The equation of state of the attractive Hubbard model on a chain with four-rings, hexagons and five sites per cell

Spin-½ electrons move on an infinite one-dimensional lattice with sites A, B, C, D and E in each cell. Each cell's bonds, with the far end's cell offset in brackets, are of four types:
  α: A–B
  β: A–C, B–D
  γ: C–E, E–D(1)
  δ: A–A(1), B–B(1)
Coordination numbers are 4 for A and B, and 2 for C, D and E.

  H = −Σ_bonds t T_ij + Σ_sites U d_i,

with T_ij = Σ_σ (c†_iσ c_jσ + h.c.), n_i = n_i↑ + n_i↓ and d_i = n_i↑ n_i↓. Here t = 1 and U = −3. Let e(n) be the ground-state energy per site at n electrons per site. What do bounds on it prove about the chemical potential, the charge gap at n = 3/5 and phase separation?

Bounds are rounded outwards (lower ones down, upper ones up), and the lines' intercepts down; a tiny safety margin can shift even round values. Percentages come from the printed numbers.

Lower bounds come from Anderson's argument. In a symmetry-averaged state equivalent terms have equal means, so one cell of H − μ Σ n_i has the same mean as any cluster operator h with the same total coefficient for each type of term. That mean is at least the lowest level of h over all particle numbers, or the sum of these if several clusters share h. The equivalent sites are A ~ B and C ~ D. The coefficients are optimized on the sites A0 B0 C0 E0 (I) and A0 B0 A1 B1 (II), and then on A0 A1 B1 C1 E1 A2 D2, there with T_ij and S_i·S_j allowed on further pairs (S_i the spin at i), in 3 s a point. Sites are named by position, so B1 is site B of cell 1. Upper bounds are from matrix-product states of bond dimension up to 56. The gap between the two is given relative to the energy that the upper bound gains over uncorrelated sites, filled at random so as to minimize just the on-site terms.

At n = 3/5, with sites numbered from 1 as listed, the coefficients on four sites, at μ = −2.91, round to
  h on I = −0.05 T_12 − 2 T_13 − 2 T_34 − 0.38 d_1 − 6 d_3 − 3 d_4 + 1.38 n_1 + 5.82 n_3 + 2.91 n_4.
  h on II = −0.95(T_12 + T_34)/2 − 2(T_13 + T_24)/2 − 5.62(d_1 + d_2 + d_3 + d_4)/4 + 4.44(n_1 + n_2 + n_3 + n_4)/4.
With 0, 1, 2, … electrons the lowest levels are about 0.000, −0.005, −0.026, −0.020, −0.017, 1.62, 2.39, 7.79, 10.84 on I; 0.00, −0.37, −1.218, −0.96, −1.219, −0.14, 0.41, 2.08, 3.26 on II. The proved minima give e ≥ [−0.0259 − 1.2194 − 2.91 × 3]/5 ≥ −1.996. A separate certificate, not shown, has less rounded coefficients, and its own minima over all particle numbers give −1.995.

The table's other lower bounds, including all those on 7 sites, come from separate certificates that are not shown. Unless stated otherwise, what follows uses the better lower bound in each row. Each certificate holds at every density, as a line of slope μ below e(n).
n | lower bound, 4 sites | lower bound, 7 sites | upper bound | uncorrelated sites | gap | the better bound's line
1/5 | −0.769 | −0.757 | −0.632 | −0.300 | 38% | −0.001 − 3.783n
2/5 | −1.409 | −1.249 | −1.105 | −0.600 | 29% | −0.329 − 2.3n
3/5 | −1.995 | −1.706 | −1.553 | −0.900 | 23% | −0.358 − 2.247n
4/5 | −2.509 | −2.127 | −1.971 | −1.200 | 20% | −0.627 − 1.875n
1 | −2.845 | −2.453 | −2.349 | −1.500 | 12% | −0.953 − 1.5n
6/5 | −3.109 | −2.727 | −2.571 | −1.800 | 20% | −1.377 − 1.125n
Exactly, e(0) = 0 and e(2) = −3.

Since e is convex, its slopes on either side of n lie between those of any chords to a lower and a higher density. The best chords give:
  n = 1/5: μ ≥ (−0.757 − 0)/0.2 ≥ −3.79 and μ ≤ (−1.971 + 0.757)/0.6 ≤ −2.02
  n = 2/5: μ ≥ (−1.249 + 0.632)/0.2 ≥ −3.09 and μ ≤ (−2.349 + 1.249)/0.6 ≤ −1.83
  n = 3/5: μ ≥ (−1.706 + 0.632)/0.4 ≥ −2.69 and μ ≤ (−2.349 + 1.706)/0.4 ≤ −1.60
  n = 4/5: μ ≥ (−2.127 + 0.632)/0.6 ≥ −2.50 and μ ≤ (−2.349 + 2.127)/0.2 ≤ −1.11
  n = 1: μ ≥ (−2.453 + 1.105)/0.6 ≥ −2.25 and μ ≤ (−2.571 + 2.453)/0.2 ≤ −0.59
  n = 6/5: μ ≥ (−2.727 + 1.971)/0.4 ≥ −1.89 and μ ≤ (−3 + 2.727)/0.8 ≤ −0.34
The charge gap at n = 3/5, the jump of the slope, is at most −1.60 + 2.69 = 1.09. Chords cannot show that it is positive.

If two densities coexist, e is linear between them. That rules out these pairs, and any that enclose them:
  0 and 2/5: mixed with weights 1/2 and 1/2, they have energy at least −0.625, but e(1/5) ≤ −0.632;
  1/5 and 6/5: mixed with weights 2/5 and 3/5, they have energy at least −1.939, but e(4/5) ≤ −1.971;
  1 and 2: mixed with weights 4/5 and 1/5, they have energy at least −2.563, but e(6/5) ≤ −2.571.

At a given μ the density minimizes e − μn. A line a + sn and a trial value Φ of e − μn then require a + (s − μ)n ≤ Φ.
  At μ = −3.3 the state with n = 0 reaches 0.000, so n ≤ (0.000 + 0.329)/(−2.3 + 3.3) ≤ 0.33.
  At μ = −2.7 the state with n = 1/5 reaches −0.092, so n ≥ (−0.092 + 0.001)/(−3.783 + 2.7) ≥ 0.08 and n ≤ (−0.092 + 0.358)/(−2.247 + 2.7) ≤ 0.59.
  At μ = −2.2 the state with n = 3/5 reaches −0.233, so n ≥ (−0.233 + 0.001)/(−3.783 + 2.2) ≥ 0.14 and n ≤ (−0.233 + 0.953)/(−1.5 + 2.2) ≤ 1.03.
  At μ = −1.7 the state with n = 1 reaches −0.649, so n ≥ (−0.649 + 0.329)/(−2.3 + 1.7) ≥ 0.53 and n ≤ (−0.649 + 1.377)/(−1.125 + 1.7) ≤ 1.27.